Certified correlations of the spin-1 Heisenberg chain with single-ion anisotropy

Each site n ∈ ℤ has a spin Sₙ of length 1 (ħ = 1), and

H = Σₙ [Sₙ·Sₙ₊₁ − 0.5 (Sᶻₙ)²].

Bound the mean of O = SᶻₙSᶻₙ₊₂, averaged over n, in every ground state, and then other correlations.

Bounds, including those on probabilities, are rounded outwards (lower ones down, upper ones up). Widths and probabilities come from the printed bounds.

The spectrum of O runs from −1 to 1. A matrix-product state of bond dimension χ = 48 has energy at most U = −1.7765 per site. A ground state of H is a trial state for H + tΣₙO, so if that operator's energy is at least L(t), then t⟨O⟩ ≥ L(t) − U.

For t = 0.25, that operator is the sum of the translates of

K = 0.15 S₁·S₂ + 0.35 S₂·S₃ + 0.35 S₃·S₄ + 0.15 S₄·S₅ − 0.05 (Sᶻ₁)² − 0.1 (Sᶻ₂)² − 0.2 (Sᶻ₃)² − 0.1 (Sᶻ₄)² − 0.05 (Sᶻ₅)² + 0.05 Sᶻ₁Sᶻ₃ + 0.15 Sᶻ₂Sᶻ₄ + 0.05 Sᶻ₃Sᶻ₅.

The lowest sectors of K begin at −1.7132 for total Sᶻ = 0, −1.709 for ±1 and −1.512 for ±2. So ⟨O⟩ ≥ (−1.714 + 1.7765)/0.25 ≥ 0.250.

For t = −0.25, take

K = 0.2 S₁·S₂ + 0.3 S₂·S₃ + 0.3 S₃·S₄ + 0.2 S₄·S₅ + 0.1 (Sᶻ₁)² − 0.3 (Sᶻ₂)² − 0.1 (Sᶻ₃)² − 0.3 (Sᶻ₄)² + 0.1 (Sᶻ₅)² − 0.25 Sᶻ₂Sᶻ₄.

The lowest sectors of K begin at −1.948 for total Sᶻ = 0, −1.9783 for ±1 and −1.518 for ±2. So ⟨O⟩ ≤ (−1.979 + 1.7765)/(−0.25) ≤ 0.810.

Averaged over translations, any state's density matrix on S₁…S₅ has equal marginals on its first and last four spins. Minimizing the energy over all such matrices, at round values of t picked with hindsight from the optimization below, gives:

t | L(t) | ⟨O⟩
−0.5 | −2.180 | ≤ 0.807
−0.2 | −1.9379 | ≤ 0.807
−0.1 | −1.8678 | ≤ 0.913
0.1 | −1.7564 | ≥ 0.201
0.2 | −1.7208 | ≥ 0.278
0.5 | −1.696 | ≥ 0.161

With t optimized for each side, and shown rounded, the interval closes as follows. Each row rests on separate certificates, which are not printed. Widths are fractions of the operator's spectral range.

cluster | L(0) | best t (lower, upper) | ⟨O⟩ | width | time
S₁S₂S₃ | −1.869 | 0.2107, −1.05 | −0.017 to 0.909 | 46% | 0.1 s
S₁…S₄ | −1.862 | 0.41, −0.67 | 0.119 to 0.858 | 37% | 0.2 s
S₁…S₅ | −1.807 | 0.197, −0.306 | 0.278 to 0.793 | 26% | 0.7 s

Without any U, S₁…S₅ allows −1 to 1; with U = −1.49999 (χ = 1), −0.219 to 1; with U = −1.757 (χ = 2), 0.189 to 0.845; with U = −1.772 (χ = 4), 0.256 to 0.807.

The same method bounds other means. The last two columns, from the density matrix that gives L(0) and from the trial state, are uncertified.

operator | spectral range | proved on S₁…S₅ | width | at L(0) | trial state
Sₙ·Sₙ₊₁ | 3 | −1.436 to −1.323 | 3.8% | −1.404 | −1.358
(Sᶻₙ)² | 1 | 0.681 to 0.906 | 23% | 0.805 | 0.837
SᶻₙSᶻₙ₊₁ | 2 | −0.849 to −0.489 | 18% | −0.685 | −0.736
SˣₙSˣₙ₊₁ + SʸₙSʸₙ₊₁ | 2.828 | −0.944 to −0.476 | 17% | −0.719 | −0.622
SᶻₙSᶻₙ₊₂ | 2 | 0.278 to 0.793 | 26% | 0.562 | 0.626
SˣₙSˣₙ₊₂ + SʸₙSʸₙ₊₂ | 2.828 | 0.102 to 0.591 | 17% | 0.314 | 0.218
SᶻₙSᶻₙ₊₃ | 2 | −0.794 to −0.242 | 28% | −0.562 | −0.607
SˣₙSˣₙ₊₃ + SʸₙSʸₙ₊₃ | 2.828 | −0.633 to 0.036 | 24% | −0.293 | −0.130

These averages over n have consequences. The spins Sₙ and Sₙ₊₁ are entangled for at least some n, as −1.323 < −1, the limit for separable states. The spin Sₙ has z component 0 with mean probability 9.4 to 31.9%. The sign of ⟨SˣₙSˣₙ₊₃ + SʸₙSʸₙ₊₃⟩ stays open.